Casimir bounds for Fe₆Ni₅ as an 11-site fragment of the triangular lattice

Sites 1, 3, 5, 7, 9, 11 are Fe³⁺ (s = 5/2); sites 2, 4, 6, 8, 10 are Ni²⁺ (s = 1). H = Σ J Sᵢ·Sⱼ over 18 bonds (model values, cm⁻¹):
J = 30 on 1–4, 2–3, 2–5, 5–6, 5–8, 6–9, 7–10, 8–9, 9–10
J = 20 on 3–4, 3–5, 3–6, 4–7, 6–7, 7–9, 8–11
J = −4 on 4–6, 6–8
Bound E₀, the lowest of its 1.1×10⁷ energies, by splitting H into solvable pieces.

Bounds are rounded outwards (lower ones down, upper ones up). Gaps, the slack and its shares come from the printed numbers.

If H is a sum of pieces, E₀ is at least the sum of their lowest eigenvalues. S(A) sums the spins on the sites A, so S(A)² = Σ s(s+1) + 2Σ Sᵢ·Sⱼ. Two such spins of sizes a and b, coupled to c (written a ⊗ b → c), have S(A)·S(B) = [c(c+1) − a(a+1) − b(b+1)]/2. Images are under (2 10)(3 7)(5 9).

Minimizing each bond, E₀ ≥ −9×30×1×(5/2 + 1) − 5×20×1×(5/2 + 1) − 2×20×(5/2)×(5/2 + 1) − 2×4×1×1 = −1653. That would need S₃·S(2,4,5,6) = −3×3.5 − 8.75 = −19.25, below its minimum −16.25.

A star is a site with some of its neighbours. A linear program shares the couplings among stars:
  10 S₅·S(2,3,6,8) ≥ −10×(5/2)×(11/2 + 1) = −162.5; likewise S₉·S(6,7,8,10)
  20 S₆·S(3,5,7,9) ≥ −20×1×(10 + 1) = −220
  10 S₃·S(2,4,5) ≥ −10×(5/2)×(9/2 + 1) = −137.5; likewise S₇·S(4,9,10)
  10 S₄·S(1,3,7) ≥ −10×1×(15/2 + 1) = −85
  20 S₈·S(5,9,11) ≥ −20×1×(15/2 + 1) = −170
  20 S₂·S(3,5) ≥ −20×1×(5 + 1) = −120; likewise S₁₀·S(7,9)
  20 S₁·S₄ ≥ −20×1×(5/2 + 1) = −70
  −4 S₄·S₆ ≥ −4×1×1 = −4
  −4 S₆·S₈ ≥ −4×1×1 = −4
Pairs in several pieces get their full J: 20 + 10 = 30 on 1–4, 2–3, 2–5, 5–6, 5–8; 2×10 = 20 on 3–4, 3–5 (and pairs equivalent by symmetry). So E₀ ≥ −2×162.5 − 220 − 2×137.5 − 85 − 170 − 2×120 − 70 − 4 − 4 = −1393. No weights do better: ⟨Sᵢ·Sⱼ⟩ = −3.5 on 1–4, 8–11; −3.25 on 2–3, 7–10; −2.75 on 2–5, 9–10; −2.5 on 3–4, 3–6, 4–7, 5–8, 6–7, 8–9; −8 on 3–5, 7–9; 1 on 4–6, 6–8; −3 on 5–6, 6–9 obeys all such inequalities at this energy. But it makes S(2,3,5)² = 19.5 + 2×(−3.25 − 2.75 − 8) = −8.5, below its minimum 0.

Adding triangles:
  10 S₆·S(3,5,7,9) ≥ −10×1×(10 + 1) = −110
  20 S₄·S(1,3,7) ≥ −20×1×(15/2 + 1) = −170
  10 S₆·S(3,5,9) ≥ −10×1×(15/2 + 1) = −85; likewise S₆·S(5,7,9)
  20 S₈·S(5,9,11) ≥ −20×1×(15/2 + 1) = −170
  10 S₂·S(3,5) ≥ −10×1×(5 + 1) = −60; likewise S₁₀·S(7,9)
  10 S(2,3,5)² ≥ 0; likewise S(7,9,10)²
  10 S₈·S(5,9) ≥ −10×1×(5 + 1) = −60
  10 S₁·S₄ ≥ −10×1×(5/2 + 1) = −35
  −4 S₄·S₆ ≥ −4×1×1 = −4
  −4 S₆·S₈ ≥ −4×1×1 = −4
Pairs in several pieces get their full J: 20 + 10 = 30 on 1–4, 2–3, 2–5, 5–8; 2×10 = 20 on 3–6; 3×10 = 30 on 5–6 (and pairs equivalent by symmetry). Subtract the squares' s(s+1) terms, 20×2 + 40×8.75 = 390. So E₀ ≥ −110 − 170 − 2×85 − 170 − 2×60 − 60 − 35 − 4 − 4 − 390 = −1233. Bicliques such as S(2,6)·S(3,5) gain nothing.

Any state's mean energy bounds E₀ from above. A collinear state with 2, 4, 6, 8, 10 down frustrates 3–5, 7–9 and gives −9×75 − 5×50 − 2×4 + 2×125 = −683. In a coupled state Sᵢ acts as gᵢS(A) (projection theorem), with g = 1 at first. Joining A to B adds the energy K times the product S(A)·S(B), where K = Σ J gᵢgⱼ over the bonds between them:
  Align S(1,3,7) to 15/2: g = 1/3.
  Align S(2,6,10) to 3: g = 1/3.
  Align S(4,11) to 7/2: g = 2/7 for s = 1 and 5/7 for s = 5/2.
  Align S(5,9) to 5: g = 1/2.
  S(5,9) with S₈, 5 ⊗ 1 → 4: product (20 − 30 − 2)/2 = −6, K = 2×30×(1/2) = 30, energy −180; g scales by (30 − 6)/20 = 6/5 and −1/5.
  S(2,6,10) with S(5,8,9), 3 ⊗ 4 → 3: product (12 − 12 − 20)/2 = −10, K = 4×30×(1/3)×(3/5) − 4×(−1/5)×(1/3) = 364/15, energy −728/3; g scales by (12 − 10)/12 = 1/6 and 5/6.
  S(1,3,7) with S(4,11), 15/2 ⊗ 7/2 → 4: product (20 − 63.75 − 15.75)/2 = −29.75, K = 30×(2/7)×(1/3) + 2×20×(2/7)×(1/3) = 20/3, energy −595/3; g scales by (63.75 − 29.75)/20 = 17/10 and −7/10.
  S(1,3,4,7,11) with S(2,5,6,8,9,10), 4 ⊗ 3 → 1: product (2 − 20 − 12)/2 = −15, K = 2×30×(1/18)×(17/30) + 2×20×(1/2)×(17/30) + 2×20×(1/18)×(17/30) − 4×(−1/5)×(1/18) + 20×(−1/2)×(−1/6) = 2186/135, energy −2186/9.
So E₀ ≤ −180 − 728/3 − 595/3 − 2186/9 = −7775/9, with S = 1.

method | certified E₀ | relative gap to −933.48
18 bonds | ≥ −1653.00 | 77%
+ 125 stars | ≥ −1393.00 | 49%
+ 8 triangles | ≥ −1233.00 | 32%
+ 8 bicliques | ≥ −1233.00 | 32%
+ mixtures of S(A)², S(B)², S(A)·S(B) on pairs, ≤ 6 connected sites, stars or bicliques (0.4 s) | ≥ −1000.15 | 7.1%
SDP, ⟨O†O⟩ ≥ 0 for O linear in the spins (34 moments, <0.1 s) | ≥ −1297.62 | 39%
SDP, O quadratic (860 moments, 0.9 s) | ≥ −947.37 | 1.5%
collinear | ≤ −683.00 | 27%
coupled | ≤ −863.88 | 7.5%
matrix-product state (80 multiplets kept, S = 4, 3 s) | ≤ −933.48 | 0

Uncertified ⟨Sᵢ·Sⱼ⟩, averaged over images, in the matrix-product state (coupled state in brackets): −3.03 (−2.83) on 1–4, −1.87 (−0.47) on 2–3, −1.57 (−2.00) on 2–5, −2.56 (−2.83) on 3–4, −3.76 (−4.25) on 3–5, −0.54 (−0.47) on 3–6, 0.22 (0.17) on 4–6, −2.30 (−2.00) on 5–6, −2.79 (−3.00) on 5–8, 0.78 (0.67) on 6–8, −2.65 (−1.25) on 8–11. The last split's slack, −933.48 + 1233 = 299.52, divides among its pieces by how far their means in that state (from unrounded correlations) exceed their minima:
piece | mean | minimum | share with images
10 S(2,3,5)² | 51 | 0 | 34%
10 S₆·S(3,5,9) | −51 | −85 | 23%
10 S₆·S(3,5,7,9) | −57 | −110 | 18%
10 S₂·S(3,5) | −34.4 | −60 | 17%
20 S₄·S(1,3,7) | −162.8 | −170 | 2%
20 S₈·S(5,9,11) | −164.5 | −170 | 2%
10 S₁·S₄ | −30.3 | −35 | 2%
10 S₈·S(5,9) | −55.8 | −60 | 1%
−4 S₄·S₆ | −0.9 | −4 | 1%
−4 S₆·S₈ | −3.1 | −4 | <0.5%